Comparing two shapes by bounds, starting from one C–H σ bond and two unpaired electrons of the triplet [BH]C[CH2]

The triplet C₂H₅B (SMILES [BH]C[CH2], with its heavy atoms numbered from the left). Bond lengths in Å: C2–H5 1.10. We keep 4 electrons in 4 delocalized ROHF/def2-SVP orbitals of the triplet, named by their main parts, and freeze the other 18. Filled in the mean field: 1 = sp(C2→H5) + s(H5). Half filled: 2 = p(C3) + sp(B), 3 = p(C3) − sp(B). Empty: 4 = sp(C2→H5) − s(H5).
H = Σ h_pq E_pq + ½ Σ (pq|rs) (E_pq E_rs − δ_qr E_ps), where E_pq = a†_p↑ a_q↑ + a†_p↓ a_q↓. It is defined by these rounded integrals, in millihartree, with h_pq = h_qp and (pq|rs) = (qp|rs) = (rs|pq). Any others are small, and are set to zero.
h11 = −1822, h22 = −1029, h33 = −1051, h44 = −962, h12 = −13, h13 = −6, h14 = −61, h23 = −41, h24 = 31, h34 = 11
(11|11) = 668, (11|22) = 248, (11|33) = 255, (11|44) = 620, (22|22) = 382, (22|33) = 304, (22|44) = 246, (33|33) = 426, (33|44) = 255, (44|44) = 628
(12|12) = 7, (13|13) = 4, (14|14) = 149, (23|23) = 106, (24|24) = 5, (34|34) = 2
(11|12) = 36, (11|13) = 18, (11|23) = 19, (11|24) = −20, (11|34) = −7, (22|12) = −13, (22|13) = 3, (22|14) = 28, (22|23) = −66, (22|24) = 10, (22|34) = −4, (33|12) = −9, (33|13) = −15, (33|14) = 31, (33|23) = 76, (33|24) = 10, (33|34) = 11, (44|12) = 33, (44|13) = 15, (44|14) = 4, (44|23) = 20, (44|24) = −19, (44|34) = −7
(12|13) = 2, (12|14) = −11, (12|23) = 5, (12|24) = −2, (12|34) = −1, (13|14) = −4, (13|23) = −12, (13|24) = −1, (13|34) = −2, (14|23) = 3, (14|24) = 17, (14|34) = 7, (23|24) = −2, (23|34) = 11, (24|34) = 1

H′ is for the same electrons at another shape. The triplet C₂H₅B (SMILES [BH]C[CH2], with its heavy atoms numbered from the left), with its C2–H5 and C2–H6 bonds stretched from 1.10 to 1.45 Å. We keep 4 electrons in 4 localized ROHF/def2-SVP orbitals of the triplet, and freeze the other 18. Filled in the mean field: 1 = σ(C2–H5). Half filled: 2 = p(C3), 3 = sp(B). Empty: 4 = σ*(C2–H5).
H′ has the same form, plus the constant −303 for the change in the energy of the nuclei and frozen electrons:
h11 = −1566, h22 = −1059, h33 = −987, h44 = −1063, h12 = 1, h14 = −74, h23 = −13, h24 = 31, h34 = 29
(11|11) = 554, (11|22) = 256, (11|33) = 225, (11|44) = 540, (22|22) = 521, (22|33) = 200, (22|44) = 265, (33|33) = 484, (33|44) = 227, (44|44) = 571
(12|12) = 8, (13|13) = 6, (14|14) = 150, (23|23) = 2, (24|24) = 8, (34|34) = 5
(11|12) = 30, (11|13) = 22, (11|14) = 3, (11|23) = 7, (11|24) = −23, (11|34) = −21, (22|12) = −30, (22|13) = 4, (22|14) = 36, (22|23) = −10, (22|24) = 32, (22|34) = −1, (33|13) = −25, (33|14) = 30, (33|23) = −8, (33|24) = −2, (33|34) = 23, (44|12) = 27, (44|13) = 21, (44|14) = 17, (44|23) = 7, (44|24) = −23, (44|34) = −21
(12|13) = 3, (12|14) = −16, (12|23) = 2, (12|24) = −6, (12|34) = −3, (13|14) = −13, (13|23) = 1, (13|24) = −2, (13|34) = −4, (14|23) = −1, (14|24) = 18, (14|34) = 14, (23|24) = −2, (23|34) = −1, (24|34) = 3

What does the change of shape cost in the lowest triplet level? Bound it from both sides. The answer is for these Hamiltonians, not the real molecule. The exact low levels and their states were computed first, by diagonalization. No proof relies on them, but they were used to pose the problem, and help to choose where to start, which bounds to try or keep and when to stop. A ket such as |uduu⟩ is the normalized, spin-adapted configuration with those occupations n1, n2, …, where u and d are single electrons that raise and lower the running spin by ½ (Condon–Shortley phases, creators in orbital order). Numbers are shown rounded, so 0.00 need not be exactly zero, and bounds are rounded outwards. Any number whose inputs aren't all shown comes from unrounded values, and a list of the lowest or largest may stop within a tie.

Setting up
E₁ ≤ E₂ ≤ … are the levels of H on the 15 triplet configurations of 4 electrons.
Measure energies from ⟨2uu0|H|2uu0⟩ = 2h11 + h22 + h33 + (11|11) + 2(11|22) + 2(11|33) + (22|33) − (12|12) − (13|13) − (23|23) = −2·1822 − 1029 − 1051 + 668 + 2·248 + 2·255 + 304 − 7 − 4 − 106 = −3863. The mean field of |2uu0⟩, F_pq = h_pq + Σ_r n_r [(pq|rr) − ½(pr|rq)], has F11 = −656.5, F22 = −98, F33 = −81, F44 = 626.5, F12 = 13.5 and F24 = 11.5, with the rest at most 5 in size.
The lowest diagonal energies:
  |2uu0⟩ at 0
  ⟨u2u0|H|u2u0⟩ = F22 − F11 + ½(22|22) − (11|22) + ½(12|12) − ½(13|13) + ½(23|23) = −98 + 656.5 + ½·382 − 248 + ½·7 − ½·4 + ½·106 = 556
  ⟨uu20|H|uu20⟩ = F33 − F11 + ½(33|33) − (11|33) − ½(12|12) + ½(13|13) + ½(23|23) = −81 + 656.5 + ½·426 − 255 − ½·7 + ½·4 + ½·106 = 585
  |2u0u⟩ at 717, |20uu⟩ at 724
E′₁ ≤ E′₂ ≤ … are the levels of H′ on the 15 triplet configurations of 4 electrons. In the working for a level of H′, every H and integral refers to H′. The mean field of |2uu0⟩ in H′ has F11 = −538, F22 = −95.5, F33 = −102, F44 = 352.5, F12 = 15.5, F13 = 12.5, F23 = −11, F24 = 15.5 and F34 = 11.5.
The lowest diagonal energies:
  |2uu0⟩ at 82
  ⟨uudu|H′|uudu⟩ = 82 + F44 − F11 − (11|44) − ½(12|12) + (13|13) + (1/6)(14|14) + 1.5(23|23) − ⅓(24|24) + (1/6)(34|34) = 82 + 352.5 + 538 − 540 − ½·8 + 6 + (1/6)·150 + 1.5·2 − ⅓·8 + (1/6)·5 = 460.7 (σ → σ*)
  ⟨uduu|H′|uduu⟩ = 82 + F44 − F11 − (11|44) + 1.5(12|12) + ½(14|14) + ½(23|23) − ½(34|34) = 82 + 352.5 + 538 − 540 + 1.5·8 + ½·150 + ½·2 − ½·5 = 518

Second-order estimates
A configuration with coupling r that lies Δ higher should lower a state by the gain √(Δ²/4 + r²) − Δ/2 ≈ r²/Δ. Summed gains give estimates but prove nothing:
  E₁ from |2uu0⟩: 0 − 13 for |0uu2⟩ (r = 149, Δ = 1680) − 0.19 for |u0u2⟩ (r = −17, Δ = 1544) − 0.085 for |02uu⟩ (r = −11, Δ = 1416) − 0.069 for the rest = −13
  E′₁ from |2uu0⟩: 82 − 21 for |0uu2⟩ (r = 150, Δ = 1046) − 0.33 for |u0u2⟩ (r = −18, Δ = 968) − 0.26 for |02uu⟩ (r = −16, Δ = 973) − 0.62 for the rest = 60

A lower bound on E′₂
Bounds on E′₂, E′₃, E′₄ and E′₅ were sought with four model spaces from a greedy search, and the one below was picked for a wide gap, favouring fewer states to follow. Gershgorin's theorem, with positive weights w, comes from a square (w_g c_f ± w_f c_g)² in the amplitudes of each two coupled configurations. Outside a chosen model space, it puts H above the diagonal matrix G_f = H_ff − R_f/w_f, with R_f = Σ |H_fg| w_g over the others outside. If the model space has m configurations, then by min-max level m + 1 is at least the lowest row G_f.
Take |2uu0⟩ as the model space. Equal weights give:
  |uudu⟩: 460.7 − (70 to |uuud⟩ + 52 to |2u0u⟩ + 44.5 to |uduu⟩ + 139 to 10 others) = 155
  |uduu⟩: 518 − (116 to |uuud⟩ + 69 to |20uu⟩ + 50 to |u2u0⟩ + 139 to 10 others) = 144
The other 12 rows are at least 268. So E′₂ ≥ 144. No weights can lift every row above a configuration's second-order energy, the lowest root of t = H_ff − Σ H_fg²/(H_gg − t), since each neighbour g needs w_g ≥ |H_fg| w_f/(H_gg − t). The lowest root, for |uduu⟩, is t = 518 − 116²/(636 − t) − 69²/(528 − t) − 44²/(461 − t) − … = 384. The true limit for weights is 308 (computed), the lowest level outside the model space if every coupling is made negative. To reach a target t, start at w = 1 and keep raising each weight to the first whole number above R_f/(H_ff − t).
Take the target t = 280, which bisection finds to be the highest multiple of 20 that weights of up to 10 reach. Three rows fall short, needing 305/181 = 1.7 for |uudu⟩, 374/238 = 1.6 for |uduu⟩ and 368/356 = 1.0 for |uuud⟩. The weights settle at 5 for |uudu⟩ and |uduu⟩; 4 for |uuud⟩; 3 for |20uu⟩, |u2u0⟩ and |uu20⟩; 2 for |2u0u⟩; 1 elsewhere. For example:
  |uudu⟩: 461 − (70·4 to |uuud⟩ + 44·5 to |uduu⟩ + 379 to 11 others)/5 = 285
  |uduu⟩: 518 − (116·4 to |uuud⟩ + 44.5·5 to |uudu⟩ + 487 to 11 others)/5 = 283
So E′₂ ≥ 280.

A trial state for E′₁
Let ψ be the normalized lowest state in a trial space of selected configurations, with the mean μ (an upper bound), the residual r = (H − μ)ψ and the variance σ² = |r|². Select |2uu0⟩. Then μ = 82.0 and σ² = 23600. If the first level is E and the second is at least β > μ, then ⟨(H − E)(H − β)⟩ ≥ 0 gives Temple's bound E ≥ μ − σ²/(β − μ), whose last term is the loss. With β = 280, E′₁ ≥ 82.0 − 23600/198 = −38.

A lower bound on E₂
Bounds on E₂, E₃, E₄ and E₅ were sought with four model spaces from a greedy search, and the one below was picked for a wide gap, favouring fewer states to follow.
Take |2uu0⟩ as the model space. Equal weights give:
  |u2u0⟩: 556 − (35.8 to |uuud⟩ + 30 to |02uu⟩ + 29.7 to |uduu⟩ + 45.8 to 10 others) = 415
  |uu20⟩: 585 − (33 to |0u2u⟩ + 31 to |u02u⟩ + 16 to |uudu⟩ + 53 to 10 others) = 452
  |uduu⟩: 800 − (117.6 to |uuud⟩ + 63 to |20uu⟩ + 53.7 to |u02u⟩ + 154.2 to 9 others) = 411.5
The other 11 rows are at least 452. So E₂ ≥ 411. Unequal weights were also tried, and reach 500 (computed), but the simpler bound is kept.

A trial state for E₁
Select |2uu0⟩. Then μ = 0.0 and σ² = 22700. With β = 411, E₁ ≥ 0.0 − 22700/411 = −56. From here, aim for a window of at most 20 on E′₁ − E₁.

Now E′₁ − E₁ lies in [−38, 138], whose width has 120 from E′₁ and 56 from E₁.

Improving the trial state for E′₁
Each addition cancels its share of σ², but brings new residuals.
Candidates to add:
  |0uu2⟩ (σ² → σ*²): r = 150, Δ = 1046, gain 21, share 95%
Add it. Then μ = 60.9 and σ² = 1750. So E′₁ ≥ 60.91 − 1750/219 = 52.9.

Now E′₁ − E₁ lies in [52.9, 117], whose width has 8.1 from E′₁ and 56 from E₁.

Improving the trial state for E₁
Candidates to add:
  |0uu2⟩: r = 149, Δ = 1680, gain 13, share 98%
Add it. Then μ = −13.11 and σ² = 721. So E₁ ≥ −13.11 − 721/424 = −14.82.

Result
E′₁ lies in [52.9, 61] and E₁ lies in [−14.82, −13.11]. So the change in energy, E′₁ − E₁, is between 52.9 + 13.11 = 66.01 and 61 + 14.82 = 75.82, or in [173, 200] kJ/mol. Diagonalization gives E′₁ − E₁ = 72.6 (computed). The diagonal energies of |2uu0⟩ in H′ and |2uu0⟩ in H alone give 82, which is too high by at least 6.